A stack of three layers of electrons and holes

Fermions with the Coulomb interaction fill parallel planes, each with density 1/(πr_s²) and a neutralizing background in that plane, with no tunnelling. In Hartree units, we bound the ground-state energy per particle, ε, for d = 2, 4 and 10.

Layer | Height z | Charge | r_s | Flavours | Principal masses
1 | 0 | −1 | 3 | 2 | 1, 9
2 | d | −1 | 6 | 6 | 2, 18
3 | 2d | 1 | 6 | 4 | 2

Bounds on ε are rounded outwards (lower ones down, upper ones up). Gaps and the trial's gain come from the printed numbers.

A layer with ν flavours has kinetic energy at least t = 1/(ν m r_s²), and its Fermi sea has the exchange energy −8/(3π√ν r_s), with m the masses' geometric mean and exchange reduced by the ellipse. From above, each layer is independently a sea, a polarized sea or a crystal (a polarized determinant of Gaussians on a triangular lattice). Let x be its share of the particles.

Layer | Share x | t | Exchange | Best state | Kinetic | Potential
1 | 4/6 | 0.01852 | −0.186 | crystal | 0.0777 | −0.3056
2 | 1/6 | 0.000772 | −0.0537 | crystal | 0.0183 | −0.1688
3 | 1/6 | 0.00347 | −0.0707 | crystal | 0.0240 | −0.1624
So Σxt = 0.0131 and ε ≤ −0.200.

From below (Onsager, Lieb–Narnhofer), smear each charge of layer i, and its background, over a ball of radius Rᵢ, and let zᵢⱼ be the layers' distances. By Newton's theorem that can only lower repulsion, and leaves attraction alone if Rᵢ + Rⱼ ≤ zᵢⱼ. The smeared energy is positive, once the self-energies 3x/(5R) are added. A sheet's potential is −2πn|z|, so unsmearing the backgrounds costs xᵢ⟨|zᵢⱼ + h − h′| − zᵢⱼ⟩/r_s,j² for each ordered pair of layers, h and h′ being heights in their balls. Within a layer that's 18xR/(35r_s²). For hollow shells 3/5 and 18/35 become 1/2 and 2/3.

d = 2 | 1 | 2 | 3
R | 3 | 1 | 1
R/r_s | 1.0 | 0.17 | 0.17
self-energy | 0.1333 | 0.1000 | 0.1000
own background | 0.1143 | 0.0024 | 0.0024
Opposite charges about touch for 1–3 (3 + 1 ≤ 4) and 2–3 (1 + 1 ≤ 2). The overlap 1–2 (3 + 1 > 2) costs 0.0029. So ε ≥ 0.0131 − 0.3333 − 0.1191 − 0.0029, which certifies −0.443.

d = 4 | 1 | 2 | 3
R | 3.23 | 2 | 2
R/r_s | 1.1 | 0.33 | 0.33
self-energy | 0.1238 | 0.0500 | 0.0500
own background | 0.1230 | 0.0048 | 0.0048
Opposite charges about touch for 2–3 (2 + 2 ≤ 4). The overlap 1–2 costs less than 0.0001. So ε ≥ 0.0131 − 0.2238 − 0.1326 − 0.0001, which certifies −0.344.

d = 10 | 1 | 2 | 3
R | 3.2 | 5 | 5
R/r_s | 1.1 | 0.83 | 0.83
self-energy | 0.1250 | 0.0200 | 0.0200
own background | 0.1219 | 0.0119 | 0.0119
Opposite charges about touch for 2–3 (5 + 5 ≤ 10). No two layers' balls overlap. So ε ≥ 0.0131 − 0.1650 − 0.1457, which certifies −0.298.

ε ≥ | d = 2 | d = 4 | d = 10
equal shells | −0.543 (R = 1) | −0.349 (R = 2) | −0.321 (R = 3)
unequal shells | −0.421 | −0.340 | −0.308
unequal balls | −0.443 | −0.344 | −0.298
best gap/0.213, the trial's gain over Σxt | 104% | 66% | 46%